Two electrons around a nucleus of mass 5 in two dimensions: for which nuclear charges is there provably no bound state?

Electrons 1 and 2 move in a plane around a nucleus of mass 5, particle 3, whose charge Z > 0 need not be whole. Masses are in units of the electron's. The distances of 1 and 2 from the nucleus are a and b, and from each other u. ∇ acts on the coordinates of all three, each scaled by the square root of its mass, and the centre of mass is at rest. E is the bottom of the spectrum. In units of 1/Z bohr and Z² hartree, with λ = 1/Z,
  H = −∇²/2 + V, with V = −1/a − 1/b + λ/u.
With electron 2 in its lowest orbital and electron 1 far away, the energy is E₀ = −5/3, so E ≤ E₀. The task is to prove that E = E₀, so that nothing lies below this threshold, for as small a λ as possible, and without a basis set. A bisection with variational calculations finds E < E₀ up to λ = 1.23 (computed), so no proof can reach that.

The configurations are |a − b| ≤ u ≤ a + b. The cosines of the triangle's angles at 1, 2 and 3 are c₁ = (a² + u² − b²)/(2au), c₂ = (b² + u² − a²)/(2bu) and c = (a² + b² − u²)/(2ab). If E < E₀, the lowest state is unique and has no nodes, so it is a function of a, b and u that is symmetric in a and b. With Δ = ∇²,
  |∇a|² = 6/5, |∇b|² = 6/5, |∇u|² = 2, ∇a·∇b = c/5, ∇a·∇u = c₁, ∇b·∇u = c₂, Δa = 6/(5a), Δb = 6/(5b), Δu = 2/u.

The local energy of φ = exp(−S₀ − S) is
  W = Hφ/φ = V + Δ(S₀ + S)/2 − |∇(S₀ + S)|²/2.
For any state ψ of this form, integration by parts gives ⟨ψ|H − W|ψ⟩ = ∫|∇ψ − ψ∇φ/φ|²/2 ≥ 0, so E ≥ inf W (Barta's inequality), and φ need not be normalizable. Here S must be finite inside the region. It may have cusps, but no kink across a surface, which would add a delta function to W. There is nothing to spare far away, so as a → ∞, φ must decay in b exactly as the orbital does, as exp(−5b/3). So fix S₀ = 5ab/(3(a + b)), which does that for either electron, and allow only terms in S that do not disturb it. Write
  u(W − E₀) = M + λ,
where M does not depend on λ. Then E = E₀ whenever λ ≥ −inf M. M is concave in the coefficients of S, so optimizing them is a convex problem with one constraint for each configuration, and only a few constraints are active. Adding a multiple of f to S changes M at the rate u(Δf/2 − ∇(S₀ + S)·∇f). It can raise the best bound by at most its coefficient times the sum of these rates, weighted by the active constraints' Lagrange multipliers. Limits are for ε → 0⁺. Where M diverges, the constraint is that its leading coefficient is not negative, and the rates are those of that coefficient. The rates use the printed coefficients. Multipliers and optimized values are only computed. The multipliers add up to 1, apart from those where M diverges, and negligible ones are left out. “Proved” means that M ≥ the bound, with its denominators cleared, was verified rigorously for all configurations by Bernstein subdivision. Proved bounds on M are rounded down, and the final limit on Z is rounded to the safe side.

With S = 0,
  M = −u/a − u/b + 5u/3 + u(3a⁴ − 2a³b − 2ab³ − abu² + 3b⁴)/(3ab(a + b)³) − 5u(6a⁴ + a³b + ab³ − abu² + 6b⁴)/(18(a + b)⁴).
Start with S = α ln(1 + a + b).
With α = 0.7, M ≥ −3.3 is proved, which covers λ ≥ 3.3.
At the optimum, the active constraint is:
  (1) a = 1/ε + 0.257, b = 0.257, u = 1/ε (particle 1 far away, in line on the same side of 3): M → α/771 − 493/150, multiplier 1

Each new term comes from a scan of simple ones, whose constants, like that in the starting S, are sized from a computed bound state of a related system. Every candidate in turn is added, with all the coefficients roughly optimized, and one is picked by how much it narrows the gap to λ = 1.23, with a penalty for a long Δf. The other candidates shown are sampled afterwards, favouring those that gain, but leaving out any that beat it or nearly tie. Pairs of the candidates shown are tried too, though some may be skipped. A pair is kept only if it looks clearly better than those tried that include the term picked and have no tiny coefficient. The search also tries dropping a term that it added earlier, or changing any constant in it. These tries are reported only when they are adopted.

Round 1. About 60 candidates are tried for a term βf, including these:
  f = a²b²/(5 + a + b)³, Δf = 24a²/(5(5 + a + b)³) + 24b²/(5(5 + a + b)³) + 8abc/(5(5 + a + b)³) − 6a²b(15 + 2c)/(5(5 + a + b)⁴) − 6ab²(15 + 2c)/(5(5 + a + b)⁴) + 24a²b²(6 + c)/(5(5 + a + b)⁵).
  f = a²b²/(0.5 + a + b)³, Δf = 24a²/(5(0.5 + a + b)³) + 24b²/(5(0.5 + a + b)³) + 8abc/(5(0.5 + a + b)³) − 6a²b(15 + 2c)/(5(0.5 + a + b)⁴) − 6ab²(15 + 2c)/(5(0.5 + a + b)⁴) + 24a²b²(6 + c)/(5(0.5 + a + b)⁵).
  f = ab(a² + b² − u²)/(5 + a + b)⁴.
  f = ab/(2 + a + b)², Δf = 6a/(5b(2 + a + b)²) + 6b/(5a(2 + a + b)²) + 2c/(5(2 + a + b)²) − 4a(9 + c)/(5(2 + a + b)³) − 4b(9 + c)/(5(2 + a + b)³) + 12ab(6 + c)/(5(2 + a + b)⁴).
  f = u²/(0.5 + a + b)², Δf = 8/(0.5 + a + b)² − 12u²/(5a(0.5 + a + b)³) − 12u²/(5b(0.5 + a + b)³) − 8u(c₁ + c₂)/(0.5 + a + b)³ + 12u²(6 + c)/(5(0.5 + a + b)⁴).
With all the coefficients optimized again:
  f | rate at (1) | best β | bound
  a²b²/(5 + a + b)³ | 1.4 | 1.6 | −2.73
  a²b²/(0.5 + a + b)³ | 1.4 | 1.3 | −2.55
  ab(a² + b² − u²)/(5 + a + b)⁴ | 0 | no gain (meaning under about 1% of what is left to gain)
  ab/(2 + a + b)² | 0.33 | 0.59 | −3.14
  u²/(0.5 + a + b)² | 3.3 | 0.092 | −3.02
Keep a²b²/(0.5 + a + b)³, so that S = α ln(1 + a + b) + βa²b²/(0.5 + a + b)³.
With β = 1 and α = 1, M ≥ −2.59 is proved, which covers λ ≥ 2.59.
At the optimum, the active constraints are:
  (1) a = 0.73, b = 0.29, u = 1.02 (in line on opposite sides of 3): multiplier 0.95
  (2) a = 1/ε + 0.66, b = 0.66, u = 1/ε (particle 1 far away, in line on the same side of 3): M → −47α/33 − 6β/25 − 3/5, multiplier 0.05

Round 2. About 60 candidates are tried for a term γf, including these:
  f = 1/(3 + a + b + u), Δf = −6/(5a(3 + a + b + u)²) − 6/(5b(3 + a + b + u)²) − 2/(u(3 + a + b + u)²) + 4(11 + c + 5c₁ + 5c₂)/(5(3 + a + b + u)³).
  f = 1/(1 + a + b + u), Δf = −6/(5a(1 + a + b + u)²) − 6/(5b(1 + a + b + u)²) − 2/(u(1 + a + b + u)²) + 4(11 + c + 5c₁ + 5c₂)/(5(1 + a + b + u)³).
  f = ln(0.5 + a² + b²), Δf = 16(6 + 5a² + 5b² + u²)/(5(1 + 2a² + 2b²)²).
  f = 1/(1 + u), Δf = 4/(1 + u)³ − 2/(u(1 + u)²).
  f = ab/(0.5 + a + b)², Δf = 6a/(5b(0.5 + a + b)²) + 6b/(5a(0.5 + a + b)²) + 2c/(5(0.5 + a + b)²) − 4a(9 + c)/(5(0.5 + a + b)³) − 4b(9 + c)/(5(0.5 + a + b)³) + 12ab(6 + c)/(5(0.5 + a + b)⁴).
With all the coefficients optimized again:
  f | rates at (1), (2) | weighted sum | best γ | bound
  1/(3 + a + b + u) | 0.073, 0 | 0.069 | 1.3 | −2.49
  1/(1 + a + b + u) | 0.32, 0 | 0.30 | 0.27 | −2.46
  ln(0.5 + a² + b²) | 1.8, −0.67 | 1.7 | 0.24 | −2.28
  1/(1 + u) | 0.52, 0 | 0.49 | 0.55 | −2.38
  ab/(0.5 + a + b)² | −0.34, −1.1 | −0.38 | −1.6 | −1.99
Keep ab/(0.5 + a + b)², so that S = α ln(1 + a + b) + βa²b²/(0.5 + a + b)³ + γab/(0.5 + a + b)².
With γ = −1.6, β = 1.66 and α = 1.6, M ≥ −2 is proved, which covers λ ≥ 2.
At the optimum, the active constraints are:
  (1) a = 2.79, b = 0.19, u = 2.6 (in line on the same side of 3): multiplier 0.6
  (2) a = 0.75, b = 0.38, u = 1.13 (in line on opposite sides of 3): multiplier 0.4
  (3) a = 1/ε² + 1/ε, b = 1/ε, u = 1/ε² (both far away, in line on the same side of 3): εM → 20/3 − 4β, multiplier 0.082
  (4) a = 1/ε + ε, b = ε, u = 1/ε (particle 2 at 3, particle 1 far away, in line on the same side of 3): εM → 3α/5 + 3γ/5, multiplier 0.049

Round 3. About 55 candidates are tried for a term δf, including these:
  f = ab/(5 + a² + b²).
  f = (a − b)²/((2 + a + b)(2 + u)).
  f = ab/(0.5 + a + b)³, Δf = 6a/(5b(0.5 + a + b)³) + 6b/(5a(0.5 + a + b)³) + 2c/(5(0.5 + a + b)³) − 6a(9 + c)/(5(0.5 + a + b)⁴) − 6b(9 + c)/(5(0.5 + a + b)⁴) + 24ab(6 + c)/(5(0.5 + a + b)⁵).
  f = a²b²/(a + b)³, Δf = 24a²/(5(a + b)³) + 24b²/(5(a + b)³) + 8abc/(5(a + b)³) − 6a²b(15 + 2c)/(5(a + b)⁴) − 6ab²(15 + 2c)/(5(a + b)⁴) + 24a²b²(6 + c)/(5(a + b)⁵).
  f = (a² + b² − u²)/(2 + a + b)³.
  f = (a² + b² − u²)/(5 + a + b)³.
  f = ab/(2 + a + b)².
With all the coefficients optimized again:
  f | rates at (1), (2), (3), (4) | weighted sum | best δ | bound
  ab/(5 + a² + b²) | 0.58, −0.079, 0, 0.6 | 0.35 | 0.51 | −1.90
  (a − b)²/((2 + a + b)(2 + u)) | −1.2, 0.32, 0, −1.8 | −0.68 | −0.37 | −1.91
  ab/(0.5 + a + b)³ | 0.0049, −0.25, 0, 0 | −0.097 | −0.59 | −1.94
  a²b²/(a + b)³ | 0.87, −0.23, −4, 0 | 0.10 | no gain
  (a² + b² − u²)/(2 + a + b)³ | −0.33, 0.19, 0, 0 | −0.12 | no gain
  (a² + b² − u²)/(5 + a + b)³ | −0.072, 0.022, 0, 0 | −0.034 | no gain
  ab/(2 + a + b)² | 0.16, −0.078, 0, 0.6 | 0.094 | 0.59 | −1.95
Keep ab/(5 + a² + b²), so that S = α ln(1 + a + b) + βa²b²/(0.5 + a + b)³ + γab/(0.5 + a + b)² + δab/(5 + a² + b²).
With δ = 0.5, γ = −2, β = 1.66 and α = 1.63, M ≥ −1.92 is proved, which covers λ ≥ 1.92.
The search went further, but those steps are left out, as each gained little or was not proved.

In all, S = 1.63 ln(1 + a + b) + 1.66a²b²/(0.5 + a + b)³ − 2ab/(0.5 + a + b)² + 0.5ab/(5 + a² + b²)
proves that no such state lies below the threshold if Z ≤ 0.520.